Temple's bound with a proved gap for a 12-site piece of the triangular lattice in the Hubbard model

The sites, with one orbital each, lie on a triangular grid:

   1
 2   3
   4   5   6   7
     8   9  10  11
  12

The 20 nearest-neighbour bonds are 1–2–…–7, 8–9–10–11, 1–3, 2–4, 3–5, 4–8, 5–8, 5–9, 6–9, 6–10, 7–10, 7–11 and 8–12. The Hamiltonian is H = −Σ tᵢⱼhᵢⱼ + U Σ nᵢ↑nᵢ↓, where hᵢⱼ = Σσ (c†ᵢσ cⱼσ + h.c.) hops along a bond. The hopping tᵢⱼ is −0.5 on 3–4, and −1 on the other bonds, with U = 4.

With four electrons and total spin 0, this finite lattice model has 1,716 multiplets, with energies E₀ ≤ E₁ ≤ …. We bound E₀ from both sides, using only products of the Hamiltonian with vectors.

Bounds are rounded outwards: lower ones (including Temple's ρ) down, and upper ones (the mean energies) up. Differences and percentages come from the printed numbers.

Temple's inequality says that a state with mean energy m and variance σ² gives E₀ ≥ m − σ²/(ρ − m), provided that m < ρ ≤ E₁. It follows from ⟨(H − E₀)(H − ρ)⟩ ≥ 0. A Ritz value for E₁ is an upper bound, so it can't serve as ρ. But the repulsion is positive, so no level Eⱼ falls as U grows, and at U = 0 all are known. The one-electron levels are −2.1725, −2.0650, −1.4617, −1.4025, −1, −0.4486, −0.3555, 0.1662, 0.6621, 1.7453, 2.6533 and 3.6787. Listing their occupations from the lowest up, the free singlets begin:

level | occupations | energy
E₀ | 22 | −8.4750
E₁ | 211 | −7.8717
E₂ | 2101 | −7.8125
E₃ | 121 | −7.7642
E₄ | 1201 | −7.7050
E₅ | 21001 | −7.4100
E₆ | 12001 | −7.3025

The free E₁ gives ρ = −7.872, but at U = 4 the best trial state has m = −7.560899, which is above it. So start from E₆ ≥ −7.303 and raise U in steps, with the start and the steps planned from the numerical low spectrum up to the final U. Eⱼ ≥ x means that at most j levels lie below x, so finding i of them in a window under x leaves at most j − i below the window, there and at all larger U. Residuals verify each value to 10⁻⁴ (0.06 s in all, without the planning).

U | known | eigenvalues found below that | conclusion
0.25 | E₆ ≥ −7.303 | −7.3105 | E₅ ≥ −7.311
1.05 | E₅ ≥ −7.311 | −7.3158, −7.3716 | E₃ ≥ −7.372
1.35 | E₃ ≥ −7.372 | −7.3850 | E₂ ≥ −7.386
1.65 | E₂ ≥ −7.386 | −7.3908 | E₁ ≥ −7.391

So ρ = −7.391 is valid at U = 4, whereas such a chain from E₄ or E₅ is estimated to end near −7.83 or −7.62. The trial states are Lanczos vectors grown from the free ground singlet, which has Σ⟨nᵢ↑nᵢ↓⟩ = 0.0004 + 0.0124 + 0.0194 + 0.0414 + 0.1370 + 0.0585 + 0.0068 + 0.1073 + 0.0680 + 0.0154 + 0.0017 + 0.0059 = 0.4742, and so m ≈ −8.4750 + 4×0.4742. The tridiagonal matrix begins with −6.58, 0.57, 3.21, 4.24, 3.94 on its diagonal and 2.32, 3.94, 6.10, 5.53 beside it. Lehmann's bound is Temple's for the vector of the same Krylov space that makes it highest. Widths are shares of the 0.984 that m gains in all.

Lanczos steps | m ≥ E₀ | σ² | ρ − m | Temple | width | Lehmann | width
0 | −6.577 | 5.39 | −0.814 | no bound | – | no bound | –
1 | −7.265 | 1.25 | −0.126 | no bound | – | no bound | –
2 | −7.40444 | 0.568 | 0.01344 | −49.7 | 4298% | −46.4 | 3963%
3 | −7.477 | 0.285 | 0.086 | −10.8 | 338% | −9.68 | 224%
4 | −7.515 | 0.166 | 0.124 | −8.86 | 137% | −8.25 | 75%
6 | −7.548 | 0.0422 | 0.157 | −7.82 | 28% | −7.69 | 14%
8 | −7.557 | 0.0124 | 0.166 | −7.632 | 7.6% | −7.592 | 3.6%
10 | −7.5597 | 0.00348 | 0.1687 | −7.581 | 2.2% | −7.5691 | 0.96%
12 | −7.5605 | 0.000954 | 0.1695 | −7.5662 | 0.58% | −7.5631 | 0.26%
15 | −7.56081 | 0.000243 | 0.16981 | −7.5623 | 0.15% | −7.56132 | 0.052%
20 | −7.560899 | 0.000014 | 0.169899 | −7.560982 | 0.0084% | −7.560934 | 0.0036%

Taking E₀ ≈ −7.560899, after six steps the upper bound is off by 0.013 and Temple's by 0.26. The inequality allows the admixed states to sit at ρ, 0.170 above E₀, while their typical excitation energy σ²/(m − E₀) is 0.0422/0.013 ≈ 3.2. The numerical E₁ ≈ −7.093 in place of ρ would narrow Temple's last bracket by a factor of 2.75. Temple's last bound is −7.560982, and Lehmann's best gives −7.560934 ≤ E₀ ≤ −7.560899. This singlet is nondegenerate, with the next at least 0.169899 higher.